An acceptor in a spherical valence band under uniaxial strain

The Luttinger parameters are γ₁ = 1 and γ₂ = γ₃ = 0.4. With spin-3/2 matrices J, in effective atomic units, H = p² − 0.4(p·J)² + J_z² − 1/r. Enclose E, the lowest level with F_z = L_z + J_z = 3/2 and even parity, in the 3D continuum.

Bounds are rounded outwards (lower ones down, upper ones up). Gaps and percentages come from the printed numbers.

The bands' inverse masses are 0.2 and 1.8. At p = 0 the states J_z = 3/2, 1/2, −1/2, −3/2 have energies 2.25, 0.25, 0.25 and 2.25, so the lowest edge is E₀ = 0.25. The kinetic energy is ½p·Gp for a 12×12 matrix G, whose symmetric choice has eigenvalues −0.6 (×4), 1.4 (×6) and 3 (×2). The momenta commute, so 0.8iε_abc J_c can be added to G_ab for free, which makes them 0.2 (×10) and 5 (×2).

The kinetic energy is at least 0.1p², and the sector's lowest Coulomb level has n = 1, so E ≥ −1/(2·0.2·1²) + 0.25 ≥ −2.2500. From above, the trial function e^(−λr) with nℓ, m, spin = 1s, 0, 3/2 has ⟨H⟩ = 0.5λ² − λ + 2.25, and λ = 1 gives E ≤ 1.75.

To prove E ≥ ε, show that H − ε has no negative eigenvalue. For a share t of the kinetic energy, write H − ε = [t(p² + λ²)/2 − 1/r] + W. The bracket is diagonal in the Sturmians, which are Coulomb functions with the common exponent λ and ⟨1/r⟩ = 1. Its entries are tλn − 1, with n = radial nodes + ℓ + 1, so only the first few are negative. W is a sum of squares ‖Xψ‖². Projecting each Xψ on a few Sturmians can only lower it, and leaves a finite matrix (Bazley–Fox).

Take t = 0.19, λ = 3.9 and ε = −1.195, so that W = ½p·(G − 0.19)p + diag(2.00005, 0.00005, 0.00005, 2.00005). Drop the last term, which is positive. Let c₁ to c₁₀ be ψ's coefficients on (nℓ, m, spin) = (1s, 0, 3/2), (2s, 0, 3/2), (3s, 0, 3/2), (3d, 2, −1/2), (3d, 1, 1/2), (3d, 0, 3/2), (4s, 0, 3/2), (4d, 2, −1/2), (4d, 1, 1/2), (4d, 0, 3/2). The bracket is nonnegative on all others, and on these it gives
  −0.259c₁² + 0.482c₂² + 1.223c₃² + 1.223c₄² + 1.223c₅² + 1.223c₆² + 1.964c₇² + 1.964c₈² + 1.964c₉² + 1.964c₁₀².
Projected on n ≤ 3, the term in p·(G − t)p adds
  1.422(c₁ + (√2/3)c₂ − (√3/3)c₃ + 1.140c₄ − 1.140c₅ + (80√6/243)c₆ − (1/3)c₇ + 0.4656c₈ − 0.4656c₉ + 0.3292c₁₀)²
  + 1.580(c₂ − (√2/2)c₇ + (80/81)c₈ − (80/81)c₉ + (40√2/81)c₁₀)²
  + 0.04651(c₄ − 0.4969c₅ + 0.3514c₆ + (√6/6)c₈ − 0.2029c₉ + 0.1434c₁₀)²
  + 0.03503(c₅ − 0.2347c₆ + (√6/6)c₉ − 0.09583c₁₀)²
  + 0.02728(c₆ + (√6/6)c₁₀)²
  + 0.03876(c₈ − 0.4969c₉ + 0.3514c₁₀)²
  + 0.02919(c₉ − 0.2347c₁₀)²
  + 0.02274(c₁₀)².
The sum has the diagonal 1.16, 2.38, 1.70, 3.12, 3.12, 2.18, 2.91, 3.86, 3.86, 2.92. Eliminating c₁₀ down to c₁ gives the pivots 2.92, 3.26, 2.76, 2.25, 2.07, 2.23, 1.80, 1.32, 0.970, 0.020. With no negative pivots, E ≥ −1.195.

Now every square is projected on n ≤ N + 1 and ℓ ≤ max ℓ + 1. The upper bound is Rayleigh–Ritz's on n ≤ N, with its own λ, and both are checked in interval arithmetic.
N | max ℓ | functions | λ | t | lower | upper | gap/binding | seconds, given λ
1 | 0 | 1 | 2.6 | 0.195 | −0.41 | 1.8 | 17 | 0.05
2 | 1 | 2 | 2.1 | 0.198 | −0.23 | 1.8 | 15 | 0.05
3 | 2 | 6 | 1.9 | 0.19 | −0.13 | 0.175 | 2.3 | 0.05
5 | 4 | 18 | 1.5 | 0.198 | 0.00 | 0.154 | 1.2 | 0.06
7 | 5 | 34 | 1.5 | 0.18 | 0.047 | 0.131 | 0.63 | 0.07
10 | 6 | 74 | 1.2 | 0.198 | 0.088 | 0.1205 | 0.24 | 0.09
14 | 7 | 122 | 1.2 | 0.198 | 0.1068 | 0.1176 | 0.081 | 0.1
20 | 8 | 242 | 1.2 | 0.19 | 0.1124 | 0.11664 | 0.032 | 0.2
28 | 10 | 442 | 1.2 | 0.187 | 0.1148 | 0.11647 | 0.013 | 0.8
36 | 12 | 698 | 1.2 | 0.186 | 0.11565 | 0.11644 | 0.0059 | 2
The binding energy obeys 0.13356 ≤ E₀ − E ≤ 0.13435, and relative gaps use its lower end. The earlier lower bounds fall short of the best upper one by 1770% (heaviest mass) and 982% (the worked projection).

Keeping only the lowest angular momenta, at N = 20 and the same λ, with t searched afresh:
max ℓ | its weight in ψ at N = 36 (uncertified) | lower | upper
0 | 0.2550 | none found | 1.751
2 | 0.7035 | 0.038 | 0.159
4 | 0.0393 | 0.1116 | 0.1190
6 | 0.0021 | 0.1124 | 0.1168

The best Ritz function's moments (uncertified), with the first trial's in brackets, are ⟨1/r⟩ ≈ 1.30 (1.00), ⟨r⟩ ≈ 1.89 (1.50), ⟨p²⟩ ≈ 6.12 (1.00), ⟨J_z⟩ ≈ 0.146 (1.50) and ⟨J_z²⟩ ≈ 0.768 (2.25).

Other levels, bounded the same way:
sector | level | lower | upper | level − E ≥ | ≤
F_z = 1/2, even | 1 | −0.71180 | −0.71160 | −0.82824 | −0.82725
F_z = 3/2, odd | 1 | 0.04320 | 0.04321 | −0.07324 | −0.07244
F_z = 1/2, odd | 1 | 0.03365 | 0.03366 | −0.08279 | −0.08199

Varying the coefficient of J_z²:
coefficient of J_z² | E₀ | binding at least | at most
0 | 0 | 1.29009 | 1.29023
0.5 | 0.125 | 0.60062 | 0.60106
1 | 0.25 | 0.13356 | 0.13435
2 | 0.5 | 0.08043 | 0.08045
4 | 1 | 0.07829 | 0.07830